Four bosons in a box, in one dimension

Four bosons (ħ = m = 1) move in the continuum between hard walls at x = ±5. They have the softened dipolar repulsion w(r) = 0.5/(r² + 0.5625)^(3/2). E is the lowest level, and E′ the second level.

Bounds, including those on one-particle levels and Onsager's cost, are rounded outwards (lower ones down, upper ones up). Gaps come from the printed numbers.

The lowest one-particle levels are:
orbital | free wavenumber | energy | certified at least
1 | (1/10)π | 0.049 | 0.049
2 | (1/5)π | 0.197 | 0.197
3 | (3/10)π | 0.444 | 0.444
4 | (2/5)π | 0.790 | 0.789
Dropping w gives E ≥ 4 × 0.049 = 0.196.

Onsager: w is positive definite, so the four particles with countercharges 0.6, 0.7, 0.7 and 0.6 at −3, −1, 1 and 3 have energy ≥ 0, self-terms included. In place of their repulsion, v gains 0.6w(|x + 3|) + 0.7w(|x + 1|) + 0.7w(|x − 1|) + 0.6w(|x − 3|), at a cost of ½(4 + 0.6² + 0.7² + 0.7² + 0.6²)w(0) + 1.33w(2) + 0.84w(4) + 0.36w(6) ≤ 3.454. The new levels give E ≥ 4 × 0.601 − 3.454 = −1.050, worse than dropping w.

A preliminary trial state gives E ≤ 1.13. Bazley's inequality w ≥ P[P(w + c)⁻¹P]⁻¹P − c holds for any projection P and shift c > 0. If P keeps the orbital products with energy under the cutoff 1.13 + 6c, all others stay at or above 1.13, and a finite matrix gives the bound. Projected singly, the pairs in the orbitals (1,1,1,1), even or odd under exchange, would trade means for harmonic means:
pair | number | ⟨w⟩ | 1/⟨1/(w + 0.02)⟩ − 0.02
(1,1) even | 6 | 0.251 | 0.044
First order is about 0.196 + 6 × 0.251 ≈ 1.702. The cutoff 1.25 keeps 14 states and gives 0.719. The best trial state's main configurations in the first eight orbitals have these uncertified weights.
orbitals | energy | in that matrix's lowest state | in the best trial state
(1,1,1,1) | 4 × 0.049 = 0.196 | 0.6920 | 0.4987
(1,1,1,3) | 3 × 0.049 + 0.444 = 0.591 | 0.1616 | 0.2176
(1,1,2,2) | 2 × 0.049 + 2 × 0.197 = 0.492 | 0.1391 | 0.1798
(2,2,2,2) | 4 × 0.197 = 0.788 | 0.0046 | 0.0221
(1,2,3,4) | 0.049 + 0.197 + 0.444 + 0.789 = 1.479 | left out | 0.0155
(1,3,3,3) | 0.049 + 3 × 0.444 = 1.381 | left out | 0.0153
(1,1,4,4) | 2 × 0.049 + 2 × 0.789 = 1.676 | left out | 0.0119
all others | – | 0.0027 | 0.0391

Rayleigh–Ritz gives upper bounds, and gaps are relative to w's effect, 0.920.
c | cutoff | states | lower | upper | gap | time
0.02 | 1.25 | 14 | 0.71 | 1.25 | 59% | 30 ms
0.2 | 2.33 | 45 | 0.98 | 1.15 | 18% | 30 ms
0.5 | 4.13 | 127 | 1.078 | 1.124 | 5.0% | 40 ms
1 | 7.13 | 352 | 1.106 | 1.118 | 1.3% | 80 ms
2 | 13.13 | 1126 | 1.1142 | 1.1160 | 0.20% | 0.63 s
So 1.1142 ≤ E ≤ 1.1160. The trial state has ⟨Σw⟩ ≈ 0.642 and largest natural occupations 3.276, 0.501, 0.153, 0.050.

The same method encloses the other states.
state | bound without w | main orbitals and weight | lower | upper | minus E
second level | 0.344 | (1,1,1,2), 43% | 1.4090 | 1.4112 | [0.2930, 0.2970]
third level | 0.492 | (2,2,2,2), 29% | 1.6385 | 1.6411 | [0.5225, 0.5269]

Other repulsions give:
w | E | E′ − E
0.05/(r² + 0.5625)^(3/2) | [0.33594, 0.33615] | [0.16894, 0.16937]
0.125/(r² + 0.5625)^(3/2) | [0.50997, 0.51086] | [0.19649, 0.19833]
0.25/(r² + 0.5625)^(3/2) | [0.7458, 0.7482] | [0.2333, 0.2383]
0.75/(r² + 0.5625)^(3/2) | [1.393, 1.407] | [0.327, 0.358]